Four electrons in a tilted box, in one dimension

Four electrons (ħ = m = 1) move in the continuum between hard walls at x = ±2, in the potential v(x) = 0.5x. They have the softened Coulomb repulsion w(r) = 1/√(r² + 0.0625). E is the lowest singlet, and E′ the lowest triplet.

Bounds, including those on w, one-electron levels and Onsager's cost, are rounded outwards (lower ones down, upper ones up). Gaps and the percentage recovered come from the printed numbers.

The lowest one-electron levels are:
orbital | free wavenumber | energy to first order in v | certified at least
1 | (1/4)π | 0.308 + 0 | 0.177
2 | (1/2)π | 1.234 + 0 | 1.266
3 | (3/4)π | 2.776 + 0 | 2.800
4 | π | 4.935 + 0 | 4.950
Dropping w gives E ≥ 2 × 0.177 + 2 × 1.266 = 2.886, and w ≥ w(4) ≥ 0.249 for each of six pairs raises that to 4.380.

Onsager: w is positive definite, so the four electrons with countercharges 0.8, 0.9, 1 and 0.7 at −1.25, −0.75, 0.5 and 1.25 have energy ≥ 0, self-terms included. In place of their repulsion, v gains 0.8w(|x + 1.25|) + 0.9w(|x + 0.75|) + w(|x − 0.5|) + 0.7w(|x − 1.25|), at a cost of ½(4 + 0.8² + 0.9² + 1² + 0.7²)w(0) + 0.72w(0.5) + 0.7w(0.75) + 0.9w(1.25) + 0.8w(1.75) + 0.63w(2) + 0.56w(2.5) ≤ 17.748. The new levels give E ≥ 2 × 5.157 + 2 × 6.205 − 17.748 = 4.976, recovering 30% of w's effect (about 7.04).

A preliminary trial state gives E ≤ 9.94. Bazley's inequality w ≥ P[P(w + c)⁻¹P]⁻¹P − c holds for any projection P and shift c > 0. If P keeps the orbital products with energy under the cutoff 9.94 + 6c, all others stay at or above 9.94, and a finite matrix gives the bound. Projected singly, the pairs in the orbitals (1,1,2,2), even or odd under exchange, would trade means for harmonic means:
pair | number | ⟨w⟩ | 1/⟨1/(w + 0.05)⟩ − 0.05
(1,1) even | 1 | 1.816 | 1.264
(1,2) odd | 3 | 1.313 − 0.521 ≈ 0.792 | 0.666
(1,2) even | 1 | 1.313 + 0.521 ≈ 1.834 | 1.229
(2,2) even | 1 | 1.528 | 0.872
First order is about 2.886 + 1.816 + 3 × 0.792 + 1.834 + 1.528 ≈ 10.440. The cutoff 10.24 keeps twelve singlets and gives 9.498. The best trial state's main configurations in the first eight orbitals have these uncertified weights.
orbitals | energy | in that matrix's lowest state | in the best trial state
(1,1,2,2) | 2 × 0.177 + 2 × 1.266 = 2.886 | 0.8952 | 0.8753
(1,1,2,3) | 2 × 0.177 + 1.266 + 2.800 = 4.420 | 0.0374 | 0.0384
(1,2,2,3) | 0.177 + 2 × 1.266 + 2.800 = 5.509 | 0.0369 | 0.0334
(1,1,2,4) | 2 × 0.177 + 1.266 + 4.950 = 6.570 | 0.0182 | 0.0237
(1,1,3,3) | 2 × 0.177 + 2 × 2.800 = 5.954 | 0.0060 | 0.0112
(2,2,3,3) | 2 × 1.266 + 2 × 2.800 = 8.132 | 0.0025 | 0.0034
(1,2,3,4) | 0.177 + 1.266 + 2.800 + 4.950 = 9.193 | 0.0030 | 0.0030
all others | – | 0.0008 | 0.0116

Rayleigh–Ritz gives upper bounds, and gaps are relative to w's effect, 7.04.
c | cutoff | states | lower | upper | gap | time
0.05 | 10.24 | 12 | 9.49 | 10.03 | 7.7% | 30 ms
0.7 | 14.14 | 31 | 9.76 | 9.96 | 2.8% | 30 ms
2 | 21.94 | 83 | 9.872 | 9.934 | 0.88% | 40 ms
5 | 39.94 | 306 | 9.914 | 9.926 | 0.17% | 0.095 s
10 | 69.94 | 1036 | 9.9226 | 9.9244 | 0.026% | 0.59 s
At the fixed cutoff 39.94, c = 0.25 gives 9.8916, c = 2.5 gives 9.9089, c = 5 gives 9.9147 and c = 5.5 gives only the omitted states' 39.94 − 6 × 5.5 = 6.94. Altogether 9.9226 ≤ E ≤ 9.9244.

The same method encloses the other states.
state | bound without w | main orbitals and weight | lower | upper | minus E
lowest triplet | 4.420 | (1,1,2,3), 92% | 11.0536 | 11.0553 | [1.1292, 1.1327]
lowest quintet | 9.193 | (1,2,3,4), 98% | 14.519426 | 14.519514 | [4.595026, 4.596914]
The ratio of the quintet's excitation energy to the triplet's lies in [4.056, 4.071].

Other repulsions give:
w | E | E′ − E
0.1/√(r² + 0.0625) | [3.63679, 3.63694] | [1.48053, 1.48080]
0.25/√(r² + 0.0625) | [4.73766, 4.73834] | [1.40714, 1.40839]
0.5/√(r² + 0.0625) | [6.5194, 6.5215] | [1.3000, 1.3040]
1.5/√(r² + 0.0625) | [13.1482, 13.1552] | [0.9818, 1.0018]